Bounds on the spin states of ions of spin 1 and 3/2 joined by a ligand at 95°

The cluster has seven orbitals and nine electrons, with model parameters in eV:
- ion A: orbitals d₁ and d₂ at ε = −9; U = 8, J = 1
- ligand L: orbitals x and y at ε = −6; U = 4, J = 1.2
- ion B: orbitals d₁, d₂ and d₃ at ε = −15; U = 8, J = 1
Each atom has Σ εᵢnᵢ + U Σ nᵢ↑nᵢ↓, plus Kanamori's (U − 5J/2)nᵢnⱼ − 2J Sᵢ·Sⱼ + J(c†ᵢ↑c†ᵢ↓cⱼ↓cⱼ↑ + h.c.) for each pair of its orbitals. The hopping −t Σσ (c†ᵢσ cⱼσ + h.c.) has t = 0.44 for A(d₁)–L(x); t = −0.44 for B(d₁)–L(x); t = 0.41 for A(d₁)–L(y) and B(d₁)–L(y).

E(S) is this finite model's lowest energy with total spin S, measured from −55 eV, the rounded minimum without hopping. Which spin is lowest, and how much of the Hilbert space does a proof need?

Bounds are rounded outwards (lower ones down, upper ones up, after a tiny safety margin that can shift even round values). Differences and percentages come from the printed numbers, and those marked ≤ are rounded up.

Write n(s) for an atom with n electrons and spin s. The atomic multiplets used below are
- A: 1(1/2) at −9; 2(1) at −13; 2(0) at −11; 3(1/2) at −8
- L: 2(1) at −11.6; 2(0) at −9.2 and −6.8; 3(1/2) at −12; 4(0) at −12
- B: 2(1) at −25; 3(3/2) at −30; 3(1/2) at −27; 4(1) at −25; 4(0) at −23

Sort the states of spin S into classes by the multiplet on each atom. If a state's parts have lengths xₖ, then ⟨H⟩ ≥ Σ fₖxₖ² − 2Σ τₖₗxₖxₗ, where fₖ is class k's atomic energy and τₖₗ, for l < k, is the norm of the hopping between two classes. So this comparison matrix's lowest eigenvalue bounds E(S) from below. H also conserves the parity of the electron count in each of {A(d₁), L(x), L(y), B(d₁)}, A(d₂), B(d₂) and B(d₃), so each parity sector can have its own matrix, and E(S) is at least the least of their bounds. Numerically a lowest state lies in (even, odd, odd, odd) for S = 1/2, 3/2 and 5/2. There the matrix has 19 classes for S = 1/2, 14 classes for S = 3/2 and four classes for S = 5/2, of which the table lists the main ones.

class | A L B | f | τ to earlier rows, S = 1/2 | τ to earlier rows, S = 3/2 | τ to earlier rows, S = 5/2 | x² at the bound, S = 5/2 | true weight
1 | 2(1) 4(0) 3(3/2) | 0 | – | – | – | 0.973 | 0.973
2 | 2(0) 4(0) 3(3/2) | 2 | no such state | – | no such state | – | –
3 | 2(1) 4(0) 3(1/2) | 3 | – | – | no such state | – | –
4 | 2(0) 4(0) 3(1/2) | 5 | – | no such state | no such state | – | –
5 | 2(1) 3(1/2) 4(1) | 5 | 0.601 to 1, 0.601 to 3 | 0.601 to 1, 0.601 to 3 | 0.601 to 1 | 0.014 | 0.014
6 | 3(1/2) 3(1/2) 3(3/2) | 5 | 0.601 to 1 | 0.601 to 1, 0.601 to 2 | 0.601 to 1 | 0.013 | 0.013
7 | 2(0) 3(1/2) 4(1) | 7 | 0.601 to 4 | 0.601 to 2 | no such state | – | –
8 | 2(1) 3(1/2) 4(0) | 7 | 0.601 to 3 | 0.601 to 3 | no such state | – | –
9 | 3(1/2) 3(1/2) 3(1/2) | 8 | 0.601 to 3, 0.601 to 4 | 0.601 to 3 | no such state | – | –
10 | 1(1/2) 4(0) 4(1) | 9 | 0.737 to 5, 0.425 to 7 | 0.737 to 5, 0.425 to 7 | no such state | – | –
11 | 3(1/2) 4(0) 2(1) | 10 | 0.694 to 6, 0.491 to 9 | 0.694 to 6, 0.491 to 9 | no such state | – | –
12 | 3(1/2) 2(1) 4(1) | 10.4 | 0.601 to 5, 0.347 to 6, 0.521 to 7, 0.601 to 9 | 0.601 to 5, 0.601 to 6, 0.521 to 7, 0.491 to 9 | 0.601 to 5, 0.601 to 6 | 0.0002 | 0.0002
13 | 3(1/2) 2(0) 4(1) | 12.8 | 0.521 to 5, 0.491 to 6, 0.301 to 7, 0.347 to 9 | 0.521 to 5, 0.491 to 6, 0.301 to 7, 0.347 to 9 | no such state | – | –
14 | 3(1/2) 2(0) 4(1) | 15.2 | 0.521 to 5, 0.491 to 6, 0.301 to 7, 0.347 to 9 | 0.521 to 5, 0.491 to 6, 0.301 to 7, 0.347 to 9 | no such state | – | –

With their entries unrounded, the whole matrices' lowest eigenvalues are at least −0.147237, −0.150635 and −0.142572. Next, keep all states below a cut in f. Alone they give an upper bound. Keeping their coupling to the rest, whose own block is replaced by floors from its comparison matrix, gives a lower bound. For S = 5/2 the cuts keep 1, 1, 11, 11 and 21 of 21 states. The last row is a verified diagonalization, and the others took 1.7 s in all.

method | E(1/2) | E(3/2) | E(5/2)
classes by charge alone | ≥ −0.28763 | ≥ −0.28763 | ≥ −0.14321
classes by multiplet | ≥ −0.14937 | ≥ −0.15485 | ≥ −0.14321
classes by multiplet and parity | ≥ −0.14724 | ≥ −0.15064 | ≥ −0.14258
cut at 1 eV | [−0.148, 0.001] | [−0.151, 0.001] | [−0.143, 0.001]
cut at 3 eV | [−0.148, 0.001] | [−0.151, 0.001] | [−0.143, 0.001]
cut at 6 eV | [−0.14382, −0.14071] | [−0.14358, −0.14071] | [−0.14257, −0.14071]
cut at 10 eV | [−0.14235, −0.14072] | [−0.14243, −0.14072] | [−0.14257, −0.14071]
cut at 16 eV | [−0.14235, −0.14234] | [−0.14243, −0.14242] | [−0.14257, −0.14256]
all states | [−0.142349, −0.142348] | [−0.142429, −0.142428] | [−0.142563, −0.142562]

For S = 5/2 the multiplet bound in the sector shown misses the last row's upper end by 0.00001 eV, or 0.0070% of |E(5/2)|, which measures the gain from hopping. The ground state is a sextet, and the quartet is 0.133 to 0.135 meV higher. Given its upper bound, the rows down to the cut at 10 eV already exclude the other spins shown. Comparing the bounds by multiplet and parity with each other would wrongly favour S = 3/2.

With every hopping scaled, the bound by multiplet and parity and a numerical eigenvector give these brackets.

factor | E(1/2) | E(3/2) | E(5/2) | width/|E(5/2)|
0.25 | [−0.00906, −0.00903] | [−0.00907, −0.00903] | [−0.00904, −0.00903] | ≤0.12%
0.5 | [−0.03633, −0.03602] | [−0.03654, −0.03602] | [−0.03604, −0.03603] | ≤0.03%
1.5 | [−0.339, −0.314] | [−0.356, −0.314] | [−0.31524, −0.31519] | 0.016%
2 | [−0.622, −0.544] | [−0.673, −0.545] | [−0.54769, −0.54756] | 0.024%